BH⁵⁺ at a bond length of 0.6, 2sσ state: a lower bound for an excited state, by cutting at its nodes

An electron moves around two fixed nuclei on the z axis: A, of charge 5, at z = −0.3, and B, of charge 1, at z = 0.3. The boron nucleus is A, not B. The electron's distances are a from A and b from B. In atomic units, without the constant Coulomb energy between A and B,
  H = −∇²/2 + V, with V = −5/a − 1/b.
Use the prolate spheroidal coordinates λ = 5(a + b)/3 and μ = 5(a − b)/3, and let p = λ² − μ², so that λ ≥ 1, −1 ≤ μ ≤ 1 and V = 40μ/(3p) − 20λ/p. The eigenfunctions with angular momentum 0 about the axis can be taken to be a function of λ times a function of μ. E is the energy of the one with one node in λ and no nodes in μ, named here by its united-atom limit. Numerically, E ≈ −3.91947 (computed). The task is to prove E ≥ −3.922 without a basis set.

On functions of λ and μ, 0.18p(H + 3.922) acts as the sum of
  L = −(λ² − 1)∂²/∂λ² − 2λ∂/∂λ + 0.70596λ² − 3.6λ and
  M = −(1 − μ²)∂²/∂μ² + 2μ∂/∂μ + 2.4μ − 0.70596μ².
Let F be L's eigenvalue with one node, and G be M's with no nodes. If −3.922 is replaced by a higher energy, F + G falls, because p > 0, and it vanishes at E. So the claim is that F + G ≥ 0. Numerically F ≈ 1.08650 and G ≈ −1.08309, so the two lower bounds can afford to lose 0.00341 between them.

To bound an eigenvalue with n nodes, cut the range at any n points. Vanishing there is n conditions, so by the min–max principle the eigenvalue is at least the lowest of the pieces' own lowest eigenvalues, for functions that vanish at the cuts. Nothing is lost if the cuts are at the true nodes. By Barta's inequality, a piece's lowest eigenvalue is at least the infimum of w = Lφ/φ, or Mφ/φ, for any smooth φ that is positive inside it. Take φ to be exp(−S) times a factor that vanishes at the cuts, with separate coefficients in S on each piece. Each round works on one variable, and first tries moving its cuts, if any are free to move. If there are none, or that wins back too little of the loss, it adds a term instead. The terms to try are drawn at random from a short list, with some constants sized from the computed mean of λ on its outermost piece. They are judged by the total over the pieces, since moving the cuts can share out a gain. Optimized values are only computed. The losses come from the printed numbers, as does the final percentage, which is rounded up.

A hydrogen-like 2s orbital with this energy has its radial node at r ≈ 0.357. At that distance from the axis in the midplane, λ = √(1 + 100r²/9), so first cut at λ = 1.6. With only λ in S, some piece has no bound (computed), so include ln(λ) too.
On 1 ≤ λ ≤ 1.6, with φ = (1.6 − λ) exp(−αλ − β ln(λ)),
  w = −β(λ² − 1)/λ² + 2β + (2α − 3.6)λ + 0.70596λ² − 2β(λ² − 1)/(λ(1.6 − λ)) − 2α(λ² − 1)/(1.6 − λ) + 2λ/(1.6 − λ) − (β/λ + α)²(λ² − 1).
The best choice is α ≈ 1.03 and β ≈ −0.021, for which inf w ≈ 2.45.
On λ ≥ 1.6, with φ = (λ − 1.6) exp(−αλ − β ln(λ)),
  w = −β(λ² − 1)/λ² + 2β + (2α − 3.6)λ + 0.70596λ² + 2β(λ² − 1)/(λ(λ − 1.6)) + 2α(λ² − 1)/(λ − 1.6) − 2λ/(λ − 1.6) − (β/λ + α)²(λ² − 1).
The best choice is α ≈ 0.697 and β ≈ 0.526, for which inf w ≈ −0.25.

μ needs no cut.
On −1 ≤ μ ≤ 1, with φ = exp(−αμ),
  w = −α²(1 − μ²) + (2.4 − 2α)μ − 0.70596μ².
The best choice is α ≈ 1.01, for which inf w ≈ −1.135.

Round 1. The bounds lose 1.3 on F and 0.052 on G, so work on F. The lowest piece is λ ≥ 1.6. A piece's level rises as it shrinks, so adjust the cut numerically, towards equal bounds. Rounded, the new cut is at λ = 1.8192, and inf w on the pieces is 1.0784 and 1.0784.

Round 2. The bounds lose 0.0081 on F and 0.052 on G, so work on G. The best S is about 1.01μ, for which w is −1.108, −1.132, −1.020, −0.818 and −0.515 at μ = −0.9, −0.5, 0, 0.4 and 0.8. Try another term in S:
  term | inf w
  ln(1 + μ²) | −1.10796
  ln(2 − μ) | −1.08462
  1/(2 − μ) | −1.10538
  ln(2 + μ) | −1.11156
Keep ln(2 − μ), so that S = αμ + β ln(2 − μ).

Round 3. The bounds lose 0.0081 on F and 0.0015 on G, so work on F. An attempt to move the cut gains little. The piece whose bound is furthest below its own computed level is λ ≥ 1.8192, where the best S is about 0.8302λ − 0.0773 ln(λ), for which w is 1.1138, 1.0978, 1.0786, 1.2961 and 3.0655 at λ = 1.9, 2.7, 4.2, 7.9 and 15.3. Try another term in S:
  term | inf w on each piece
  λ² | 1.0795, 1.0784
  1/(5 + λ) | 1.0797, 1.0932
  ln(1 + λ) | 1.0798, 1.0932
On the unbounded piece, λ² or λ³ would send w to −∞, so neither is ever used there, and the last entry in such a row is just the old bound.
Keep ln(1 + λ), which has the highest total, so that S = αλ + β ln(λ) + γ ln(1 + λ).

Round 4. The bounds lose 0.0067 on F and 0.0015 on G, so work on F. The lowest piece is 1 ≤ λ ≤ 1.8192. A piece's level rises as it shrinks, so adjust the cut numerically, towards equal bounds. Rounded, the new cut is at λ = 1.81779, and inf w on the pieces is 1.08639 and 1.08644.

The bounds are now about 1.08639 and −1.08462, whose sum is safely positive. So it is enough to prove F ≥ 1.0855 and G ≥ −1.0855. On each piece, try subsets of the terms, and keep the fewest that leave room for rounding. Round their coefficients one at a time, optimizing the rest again. With these rounded coefficients, each piece's inequality is one for a polynomial on an interval, and is proved by Bernstein subdivision:
  1 ≤ λ ≤ 1.81779: φ = (1.81779 − λ) exp(−S) with S = 0.8413λ − 0.148 ln(1 + λ) gives w ≥ 1.0855
  λ ≥ 1.81779: φ = (λ − 1.81779) exp(−S) with S = 0.8402λ − 0.003 ln(λ) − 0.14 ln(1 + λ) gives w ≥ 1.0855
  −1 ≤ μ ≤ 1: φ = exp(−S) with S = 0.821μ − 0.568 ln(2 − μ) gives w ≥ −1.0855
Hence F + G ≥ 0, and E ≥ −3.922, which is within 0.065% of the computed E.